CN¹²⁺ at a bond length of 1, 4fπ state: a lower bound for an excited state, by cutting at its nodes

An electron moves around two fixed nuclei on the z axis: A, of charge 7, at z = −0.5, and B, of charge 6, at z = 0.5. Its distances are a from A and b from B. In atomic units, without the constant Coulomb energy between A and B,
  H = −∇²/2 + V, with V = −7/a − 6/b.
Use the prolate spheroidal coordinates λ = a + b and μ = a − b, and let p = λ² − μ², so that λ ≥ 1, −1 ≤ μ ≤ 1 and V = 2μ/p − 26λ/p. The eigenfunctions with angular momentum 1 about the axis can be taken to be (x + iy) times a function of λ times a function of μ. E is the energy of the one with no nodes in λ and two nodes in μ, named here by its united-atom limit. Numerically, E ≈ −5.75062 (computed). The task is to prove E ≥ −5.76 without a basis set.

With the factor x + iy taken out, 0.5p(H + 5.76) acts as the sum of
  L = −(λ² − 1)∂²/∂λ² − 4λ∂/∂λ + 2.88λ² − 13λ and
  M = −(1 − μ²)∂²/∂μ² + 4μ∂/∂μ + μ − 2.88μ².
Let F be L's eigenvalue with no nodes, and G be M's with two nodes. If −5.76 is replaced by a higher energy, F + G falls, because p > 0, and it vanishes at E. So the claim is that F + G ≥ 0. Numerically F ≈ −8.6570 and G ≈ 8.6783, so the two lower bounds can afford to lose 0.0213 between them.

To bound an eigenvalue with n nodes, cut the range at any n points. Vanishing there is n conditions, so by the min–max principle the eigenvalue is at least the lowest of the pieces' own lowest eigenvalues, for functions that vanish at the cuts. Nothing is lost if the cuts are at the true nodes. By Barta's inequality, a piece's lowest eigenvalue is at least the infimum of w = Lφ/φ, or Mφ/φ, for any smooth φ that is positive inside it. Take φ to be exp(−S) times a factor that vanishes at the cuts, with separate coefficients in S on each piece. Each round works on one variable, and first tries moving its cuts, if any are free to move. If there are none, or that wins back too little of the loss, it adds a term instead. The terms to try are drawn at random from a short list, with some constants sized from the computed mean of λ. They are judged by the total over the pieces, since moving the cuts can share out a gain. Optimized values are only computed. The losses come from the printed numbers, as does the final percentage, which is rounded up.

λ needs no cut.
On λ ≥ 1, with φ = exp(−αλ),
  w = −α²(λ² − 1) + (4α − 13)λ + 2.88λ².
The best choice is α ≈ 1.01, for which inf w ≈ −9.77.

First cut μ at the nodes of the united atom's spherical harmonic, μ = −0.45 and 0.45. With only μ in S, some piece has no bound (computed), so include μ² too.
On −1 ≤ μ ≤ −0.45, with φ = (−0.45 − μ) exp(−αμ − βμ²),
  w = 2β(1 − μ²) + (1 − 4α)μ − (8β + 2.88)μ² − 2α(1 − μ²)/(−0.45 − μ) − 4μ/(−0.45 − μ) − 4βμ(1 − μ²)/(−0.45 − μ) − (1 − μ²)(α + 2βμ)².
The best choice is α ≈ 1.106 and β ≈ 0.0624, for which inf w ≈ 7.32.
On −0.45 ≤ μ ≤ 0.45, with φ = (0.45 + μ)(0.45 − μ) exp(−αμ − βμ²),
  w = 2β(1 − μ²) + (1 − 4α)μ − (8β + 2.88)μ² − (10μ² − 2)/((0.45 + μ)(0.45 − μ)) − 4αμ(1 − μ²)/((0.45 + μ)(0.45 − μ)) − 8βμ²(1 − μ²)/((0.45 + μ)(0.45 − μ)) − (1 − μ²)(α + 2βμ)².
The best choice is α ≈ 0.037 and β ≈ −0.067, for which inf w ≈ 9.73.
On 0.45 ≤ μ ≤ 1, with φ = (μ − 0.45) exp(−αμ − βμ²),
  w = 2β(1 − μ²) + (1 − 4α)μ − (8β + 2.88)μ² + 2α(1 − μ²)/(μ − 0.45) + 4μ/(μ − 0.45) + 4βμ(1 − μ²)/(μ − 0.45) − (1 − μ²)(α + 2βμ)².
The best choice is α ≈ −1.13 and β ≈ 0.123, for which inf w ≈ 8.92.

Round 1. The bounds lose 1.1 on F and 1.4 on G, so work on G. The lowest piece is −1 ≤ μ ≤ −0.45. A piece's level rises as it shrinks, so adjust the cuts numerically, towards equal bounds. Rounded, the new cuts are at μ = −0.5034 and 0.4379, and inf w on the pieces is 8.6485, 8.6512 and 8.6493.

Round 2. The bounds lose 1.1 on F and 0.030 on G, so work on F. The best S is about λ, for which w is −6.6, −8.9, −9.5, 8.4 and 129.5 at λ = 1.1, 1.7, 2.8, 5.5 and 11. Try another term in S:
  term | inf w
  ln(λ) | −8.784
  ln(1 + λ) | −8.864
  1/(3 + λ) | −8.790
  ln(3 + λ) | −9.193
  λ³ | not tried, as it would send w to −∞ for large λ
Keep ln(λ), so that S = αλ + β ln(λ).

Round 3. The bounds lose 0.13 on F and 0.030 on G, so work on F. The best S is about 1.544λ − 1.21 ln(λ), for which w is −8.69, −8.64, −8.77, −5.36 and 23.01 at λ = 1.1, 1.7, 2.8, 5.5 and 11. Try another term in S:
  term | inf w
  1/(3 + λ) | −8.6614
  ln(1 + λ) | −8.6745
  1/(1 + λ) | −8.7452
  λ² | not tried, as it would send w to −∞ for large λ
Keep 1/(3 + λ), so that S = αλ + β ln(λ) + γ/(3 + λ).

Round 4. The bounds lose 0.0044 on F and 0.030 on G, so work on G. An attempt to move the cuts gains little. The piece whose bound is furthest below its own computed level is 0.4379 ≤ μ ≤ 1, where the best S is about −1.0693μ + 0.108μ², for which w is 12.681, 8.815, 8.650, 8.679 and 8.670 at μ = 0.47, 0.59, 0.72, 0.84 and 0.96. Try another term in S:
  term | inf w on each piece
  μ⁴ | 8.6807, 8.6526, 8.6870
  1/(2 + μ) | 8.6784, 8.6552, 8.6916
  ln(1 + μ²) | 8.6850, 8.6526, 8.6927
  1/(2 − μ) | 8.6840, 8.6553, 8.6842
Keep ln(1 + μ²), which has the highest total, so that S = αμ + βμ² + γ ln(1 + μ²).

Round 5. The bounds lose 0.0044 on F and 0.026 on G, so work on G. The lowest piece is −0.5034 ≤ μ ≤ 0.4379. A piece's level rises as it shrinks, so adjust the cuts numerically, towards equal bounds. Rounded, the new cuts are at μ = −0.50311 and 0.43718, and inf w on the pieces is 8.6769, 8.6767 and 8.6767.

The bounds are now about −8.6614 and 8.6767, whose sum is safely positive. So it is enough to prove F ≥ −8.67 and G ≥ 8.67. On each piece, try subsets of the terms, and keep the fewest that leave room for rounding. Round their coefficients one at a time, optimizing the rest again. With these rounded coefficients, each piece's inequality is one for a polynomial on an interval, and is proved by Bernstein subdivision:
  λ ≥ 1: φ = exp(−S) with S = 1.635λ − 0.8 ln(λ) + 7.5/(3 + λ) gives w ≥ −8.67
  −1 ≤ μ ≤ −0.50311: φ = (−0.50311 − μ) exp(−S) with S = 1.927μ + 0.1μ² + 0.6 ln(1 + μ²) gives w ≥ 8.67
  −0.50311 ≤ μ ≤ 0.43718: φ = (0.43718 − μ)(0.50311 + μ) exp(−S) with S = 0.125μ − 0.163μ² gives w ≥ 8.67
  0.43718 ≤ μ ≤ 1: φ = (μ − 0.43718) exp(−S) with S = −1.496μ + 0.067μ² + 0.5 ln(1 + μ²) gives w ≥ 8.67
Hence F + G ≥ 0, and E ≥ −5.76, which is within 0.17% of the computed E.